Model of an ion on its second red and first blue sidebands with a Stark term: lowest level of a sector

A doublet (σz = ±1, σ₊ = σ₋† = |↑⟩⟨↓|) couples to an untruncated oscillator a. In units of a's quantum,
H = a†a + σz + 0.5σz a†a + 0.3(a²σ₊ + a†²σ₋) + (a†σ₊ + aσ₋).
Enclose the lowest energy E among the states that H connects to |0,↓⟩ (no quanta).

Bounds are rounded outwards (lower ones down, upper ones up). Gaps, misses and percentage errors come from the printed numbers.

a²σ₊ annihilates |0,↓⟩, and a†σ₊ and a†²σ₋ alternately generate |0,↓⟩, |1,↑⟩, |3,↓⟩, |4,↑⟩, |6,↓⟩, …. In this chain d(n) = ⟨n|H|n⟩ and β(n) = ⟨n−1|H|n⟩², counting sites from 0.
|3j,↓⟩: d(2j) = 3j − 1 − 0.5(3j) = 1.5j − 1, β(2j) = 0.09(3j)(3j−1).
|3j+1,↑⟩: d(2j+1) = (3j+1) + 1 + 0.5(3j+1) = 4.5j + 2.5, β(2j+1) = 3j+1.
Thus d = −1, 2.5, 0.5, 7, 2, 11.5, 3.5, 16, … and β = 0, 1, 0.54, 4, 2.7, 7, 6.48, 10, ….

For any weight q > 0, a link can lower the energy by at most qψ(n)² + (β/q)ψ(n−1)², by a completed square. So H ≥ diag R, with R(n) = d(n) − q(n) − β(n+1)/q(n+1) and q(0) = 0. The weights q(2j) = 0.4(3j) and q(2j+1) = 1.25(3j+1) give
R(2j) = 1.5j − 1 − 0.4(3j) − 0.8 = 0.3j − 1.8,
R(2j+1) = 4.5j + 2.5 − 1.25(3j+1) − 0.225(3j+2) = 0.075j + 0.8.
So R = −1.8, 0.8, −1.5, 0.875, −1.2, … and E ≥ R(0) = −1.8.

Now keep sites 0 to 5 exact. Beyond site 5, R(n) ≥ R(6) = −0.9 ≥ x = −1.2974, so there the pivots of H − x, eliminated inwards by p(n) = d(n) − x − β(n+1)/p(n+1), are at least q(n). From q(6) = 3.6, rounding down:
p(5): 12.7974 − 6.48/3.6 → 10.9974
p(4): 3.2974 − 7/10.9974 → 2.6608
p(3): 8.2974 − 2.7/2.6608 → 7.2826
p(2): 1.7974 − 4/7.2826 → 1.2481
p(1): 3.7974 − 0.54/1.2481 → 3.3647
p(0): 0.2974 − 1/3.3647 → 0.0001
All are positive, so E ≥ −1.2974. The state ψ = (200, −59, 35, −10, 6, −1) has Σψ² = 44843 and Σdψ² = −40000 + 8702.5 + 612.5 + 700 + 72 + 11.5 = −29901.5, and the links subtract 2(11800√1 + 2065√0.54 + 350√4 + 60√2.7 + 6√7) ≥ 28263.8, so ⟨H⟩ ≤ (−29901.5 − 28263.8)/44843 ≤ −1.297.

The coupling lowers the level by S = d(0) − E ≈ 0.297. Each row is a separate certificate, whose pivots keep more digits than the worked ones.
last site kept | lower (pivots) | upper (chain cut there) | gap/S | time
1 | −1.50 (tail) | −1.26 | 0.81 | 3 ms
2 | −1.306 | −1.286 | 0.067 | 3 ms
4 | −1.29736 | −1.29683 | 0.0018 | 4 ms
5 | −1.297220 | −1.297152 | 2.3e-4 | 4 ms
7 | −1.2972099 | −1.2972083 | 5.4e-6 | 4 ms
9 | −1.297209593 | −1.297209566 | 9.1e-8 | 2 ms
(tail): set by the least R further out.

The bound −1.8 misses by 169% of S, of which 44% is ⟨R⟩ − R(0) and 56% the dropped squares. Uncertified, ⟨a†a⟩ ≈ 0.174 and ⟨σz⟩ ≈ −0.838.

Second-order perturbation theory about site 0 gives −1 − 1/3.5 ≈ −1.2857, which is too high by 3.9% of S. Fourth order adds (1/3.5²)(1/3.5 − 0.54/1.5) ≈ −0.0061, and the sum, −1.2918, is too high by 1.8% of S.

With the couplings scaled by λ, new round weights, and the miss and S taken from each row's upper bound:
λ | bound from the least R | E | its miss/S
0.25 | −1.0500 | [−1.0179, −1.0178] | 181%
0.5 | −1.2000 | [−1.0719, −1.0718] | 179%
1.5 | −3.250 | [−1.813, −1.812] | 177%
2 | −7.25 | [−3.94, −3.93] | 113%